The monomer–dimer gas on the honeycomb lattice with third neighbours

The infinite honeycomb lattice with third neighbours has sites A and B in each cell (r₁,r₂). With a bare letter meaning cell 0, the bonds of type 1 are the translates of A–B, A–B(−1,0) and A–B(0,−1); those of type 2 are the translates of A–B(−1,−1), A–B(−1,1) and A–B(1,−1). Dimers cover bonds, no two sharing a site, with activity 2z on type 1 and z on type 2, where z = 1/2. Bound the pressure p = lim (ln Z)/N per site.

Bounds are rounded outwards (lower ones down, upper ones up). Gaps and percentages come from the printed numbers.

By Heilmann–Lieb the matching polynomial's roots are real, with squares x ≤ 4×8 = 32, as a path continues along bonds of total weight at most 8. So p is the mean of g(x) = ½ ln(1 + (1/2)x), whose derivatives alternate in sign. By Godsil, ⟨xᵏ⟩ counts closed walks of length 2k on the tree of self-avoiding paths, each outward step weighted by its activity over z.

From any site, the paths of 1, 2, … steps weigh 9, 66, 486, 3336, 23220, and the closed walks of 2, 4, … steps 9, 9² + 3×2×7 + 3×8 = 147, 9³ + 2×9×66 + 3×2×7² + 3×8² + 486 = 2889, then 62127 and 1408629.
With nine rings of 4 bonds per cell, of total weight 60, the mean first departs from that on the tree of all non-reversing paths at k = 4: 62367 − 8×60/2 = 62127.

For k = 0, 1, …, the moments mₖ = ⟨xᵏ⟩ begin 1, 9, 147, 2889, 62127, 1408629, 33065637, 795358713. The means of (32 − x)xᵏ begin 23, 141, 1815, 30321, 579435, 12010491.

A Gauss, Radau or Lobatto rule replaces the spectrum by a few weighted nodes with the same moments up to order K, fixing none, one or both ends of x's range as nodes. The others are the roots of a polynomial that is orthogonal under the weight which vanishes at those ends. The rule integrates a Hermite interpolant of g, whose remainder has one sign, so rules with a node at 0 give lower bounds and the others upper bounds.
K = 1: Lobatto gives (23/32) g(0) + (9/32) g(32), so p ≥ 0.398.
   Gauss gives g(9), so p ≤ 0.853.
K = 2: Radau gives (22/49) g(0) + (27/49) g(49/3), so p ≥ 0.610.
   Radau gives (529/595) g(141/23) + (66/595) g(32) ≈ 0.6234 + 0.1571, so p ≤ 0.781.
K = 3: Lobatto gives (911/2420) g(0) + 0.57266 g(605/47) + (183/3596) g(32) ≈ 0 + 0.574 + 0.072, so p ≥ 0.646.
   Gauss, from the roots of 11x² − 261x + 732, gives 0.6662 g(3.250) + 0.3338 g(20.48) ≈ 0.3215 + 0.4038, so p ≤ 0.726.
K = 4: Radau, from the roots of 122x² − 3735x + 21843, gives 0.2821 g(0) + 0.4927 g(7.873) + 0.2252 g(22.74) ≈ 0 + 0.393 + 0.283, so p ≥ 0.676.
   Radau, from the roots of 1822x² − 36789x + 81753, gives 0.59533 g(2.5423) + 0.3807 g(17.65) + 0.02400 g(32) ≈ 0.2442 + 0.4349 + 0.0340, so p ≤ 0.714.
K = 5: Lobatto, from the roots of 27251x² − 740770x + 3675319, gives 0.2512 g(0) + 0.46705 g(6.5303) + 0.2702 g(20.65) + 0.011558 g(32) ≈ 0 + 0.33872 + 0.32789 + 0.01637, so p ≥ 0.682.
   Gauss, from the roots of 3081x³ − 116210x² + 1070919x − 1456410, gives 0.4773 g(1.639) + 0.3610 g(11.96) + 0.1617 g(24.12) ≈ 0.143 + 0.351 + 0.208, so p ≤ 0.702.

Gaps are relative to the last row's midpoint, p ≈ 0.694, and K = 9 is skipped.
K | p ≥ | p ≤ | gap/p
6 | 0.6893 | 0.6986 | 1.3%
7 | 0.6908 | 0.6957 | 0.71%
8 | 0.6924 | 0.6950 | 0.37%
10 | 0.69325 | 0.69396 | 0.10%
11 | 0.69335 | 0.69374 | 0.056%
These rules and 11 exact moments took 1 s. The Mayer series begins 9/4 − 147/16 + 963/16 − 62127/128 ≈ −432.1, with growing terms. Over a range of z, K = 8 gives:
z | p ≥ | p ≤
1/8 | 0.321529 | 0.321556
1/4 | 0.48717 | 0.48754
1/2 | 0.6924 | 0.6950
1 | 0.929 | 0.941
2 | 1.190 | 1.218
5 | 1.555 | 1.624

The covered share of the sites is ρ = ⟨zx/(1 + zx)⟩. Its derivatives in x alternate too, and the rules without the top node are Padé approximants. These are the first few.
ρ ≤ 9z/(1 + 9z) ≤ 0.8182
ρ ≥ 27z/(3 + 49z) ≥ 0.4909
ρ ≤ (99z + 732z²)/(11 + 261z + 732z²) ≤ 0.7165
ρ ≥ (1098z + 15681z²)/(122 + 3735z + 21843z²) ≥ 0.5998
ρ ≤ (27729z + 592983z² + 1456410z³)/(3081 + 116210z + 1070919z² + 1456410z³) ≤ 0.6736
K = 11 gives 0.6473 ≤ ρ ≤ 0.6498. The Bethe approximation, which ignores rings, gives p ≈ 0.6920, and that lies 0.19% of p below the lower bound.